Testing a trial state with one node for a Morse-like well

(a) A particle on the line has H = −d²/dx² + V with V = 2e^(−3x) − (1/2)e^(−2x) − 10e^(−x) (ħ²/2m = 1). E₀ < E₁ < … are its levels. Put y = e^(−x) > 0, so that y′ = −y and V = 2y³ − y²/2 − 10y. The state ψ = (y − 9/8)φ with φ = y³ e^(−3y) has as many nodes as the eigenfunction of E₁, and mean energy C. Prove or refute the claim E₁ ≤ C.
(b) As in (a), with V = 2e^(−3x) − e^(−2x) − 10e^(−x) (which becomes 2y³ − y² − 10y), ψ = (y − 6/5)φ and φ = y⁴ e^(−3y).

Bounds are rounded outwards (lower ones down, upper ones up), and C is rounded towards E₁. Gaps and percentages come from the rounded numbers as printed.

(a) The variational principle covers the trial state only if it is orthogonal to the exact lowest state. Here ψ′/φ = 3y² − 59y/8 + 27/8. Averaging over the normalized φ², ⟨yⁿ⁺¹⟩/⟨yⁿ⟩ = (n + 6)/6, so ⟨y⟩ = 1, ⟨y²⟩ = 7/6, ⟨y³⟩ = 14/9, ⟨y⁴⟩ = 7/3 and ⟨y⁵⟩ = 35/9. Then
  norm = ⟨y² − 9y/4 + 81/64⟩ = 7/6 − 9/4 + 81/64 = 35/192
  kinetic = ⟨9y⁴ − 177y³/4 + 4777y²/64 − 1593y/32 + 729/64⟩ = 21 − 413/6 + 33439/384 − 1593/32 + 729/64 = 329/384
  potential = ⟨2y⁵ − 5y⁴ − 203y³/32 + 2799y²/128 − 405y/32⟩ = 70/9 − 35/3 − 1421/144 + 6531/256 − 405/32 = −2077/2304
so C = (329/384 − 2077/2304)/(35/192) = −103/420 > −0.25.

Let ξ = P exp(−∫W dx) have one node. States that vanish at ξ's node form a subspace of codimension one, on which Barta's argument works on each side, so E₁ ≥ inf U with U = Hξ/ξ = V + W′ − W² + (2WP′ − P″)/P. W is chosen to cancel the pole, and primes mean d/dx. Take P = y − 1 and W = 13/8 − 17y/8. Then
  2WP′ − P″ = 17y²/4 − 17y/4 = (17y/4)(y − 1)
  V + W′ − W² = 2y³ − 321y²/64 − 31y/32 − 169/64
  U = 2y³ − 321y²/64 + 105y/32 − 169/64
  U + 169/64 = 2y³ − 321y²/64 + 105y/32 = 2y(y − 321/256)² + 4479y/32768 ≥ 0
so E₁ ≥ −169/64 > −2.65.

A second Ritz value is always an upper bound. Take φ = y^(3/2) e^(−5y/2) and the orthogonal χ = (y − 3/5)φ. Matrix elements are taken as (g, Hh) = ∫(g′h′ + Vgh). Averaging over the normalized φ², ⟨yⁿ⁺¹⟩/⟨yⁿ⟩ = (n + 3)/5, so ⟨y⟩ = 3/5, ⟨y²⟩ = 12/25, ⟨y³⟩ = 12/25, ⟨y⁴⟩ = 72/125 and ⟨y⁵⟩ = 504/625. Then
  (φ, Hφ) = ⟨2y³ + 23y²/4 − 35y/2 + 9/4⟩ = 24/25 + 69/25 − 21/2 + 9/4 = −453/100
  (φ, Hχ) = ⟨2y⁴ + 91y³/20 − 469y²/20 + 57y/4 − 27/20⟩ = 144/125 + 273/125 − 1407/125 + 171/20 − 27/20 = −18/25
  (χ, Hχ) = ⟨2y⁵ + 67y⁴/20 − 717y³/25 + 808y²/25 − 54y/5 + 81/100⟩ = 1008/625 + 1206/625 − 8604/625 + 9696/625 − 162/25 + 81/100 = −951/2500
  ‖χ‖² = ⟨y² − 6y/5 + 9/25⟩ = 12/25 − 18/25 + 9/25 = 3/25
The Ritz values solve (E + 453/100)(E + 317/100) = 108/25, so E₀ ≤ −77/20 − √((17/25)² + 108/25) = −77/20 − 7√61/25 < −6.03 and E₁ ≤ −77/20 + √((17/25)² + 108/25) = 7√61/25 − 77/20 < −1.66. That is less than C, so the claim is true here.

So −2.65 ≤ E₁ ≤ −1.66, a gap of 23% of the spacing E₁ − E₀ (4.38). Numerically (uncertified) E₁ ≈ −1.692. On the same scale the lower bound misses it by 22%, and the upper by 0.73%.

(b) Here ψ′/φ = 3y² − 43y/5 + 24/5. Averaging over the normalized φ², ⟨yⁿ⁺¹⟩/⟨yⁿ⟩ = (n + 8)/6, so ⟨y⟩ = 4/3, ⟨y²⟩ = 2, ⟨y³⟩ = 10/3, ⟨y⁴⟩ = 55/9 and ⟨y⁵⟩ = 110/9. Then
  norm = ⟨y² − 12y/5 + 36/25⟩ = 2 − 16/5 + 36/25 = 6/25
  kinetic = ⟨9y⁴ − 258y³/5 + 2569y²/25 − 2064y/25 + 576/25⟩ = 55 − 172 + 5138/25 − 2752/25 + 576/25 = 37/25
  potential = ⟨2y⁵ − 29y⁴/5 − 118y³/25 + 564y²/25 − 72y/5⟩ = 220/9 − 319/9 − 236/15 + 1128/25 − 96/5 = −61/75
so C = (37/25 − 61/75)/(6/25) = 25/9 > 2.777.

The Morse potential V₀ = 81y²/16 − 117y/8 has levels eₙ = −(11/4 − n)² for n < 11/4, and a continuum from 0. Since
  V − V₀ = 2y³ − 97y²/16 + 37y/8 = 2y(y − 97/64)² + 63y/2048 ≥ 0
min–max gives E₁ ≥ −49/16.

Take φ = y² e^(−8y/3) and the orthogonal χ = (y − 3/4)φ. Averaging over the normalized φ², ⟨yⁿ⁺¹⟩/⟨yⁿ⟩ = 3(n + 4)/16, so ⟨y⟩ = 3/4, ⟨y²⟩ = 45/64, ⟨y³⟩ = 405/512, ⟨y⁴⟩ = 8505/8192 and ⟨y⁵⟩ = 25515/16384. Then
  (φ, Hφ) = ⟨2y³ + 55y²/9 − 62y/3 + 4⟩ = 405/256 + 275/64 − 31/2 + 4 = −1439/256
  (φ, Hχ) = ⟨2y⁴ + 83y³/18 − 335y²/12 + 43y/2 − 3⟩ = 8505/4096 + 3735/1024 − 5025/256 + 129/8 − 3 = −3195/4096
  (χ, Hχ) = ⟨2y⁵ + 28y⁴/9 − 817y³/24 + 759y²/16 − 165y/8 + 9/4⟩ = 25515/8192 + 6615/2048 − 110295/4096 + 34155/1024 − 495/32 + 9/4 = −3663/8192
  ‖χ‖² = ⟨y² − 3y/2 + 9/16⟩ = 45/64 − 9/8 + 9/16 = 9/64
The Ritz values solve (E + 1439/256)(E + 407/128) = 1134225/262144, so E₀ ≤ −2253/512 − √((625/512)² + 1134225/262144) < −6.812 and E₁ ≤ −2253/512 + √((625/512)² + 1134225/262144) < −1.988. That is less than C, so the claim is true here.

So −3.063 ≤ E₁ ≤ −1.988, a gap of 22% of the spacing E₁ − E₀ (4.79). Numerically (uncertified) E₁ ≈ −2.0452. On the same scale the lower bound misses it by 21%, and the upper by 1.2%.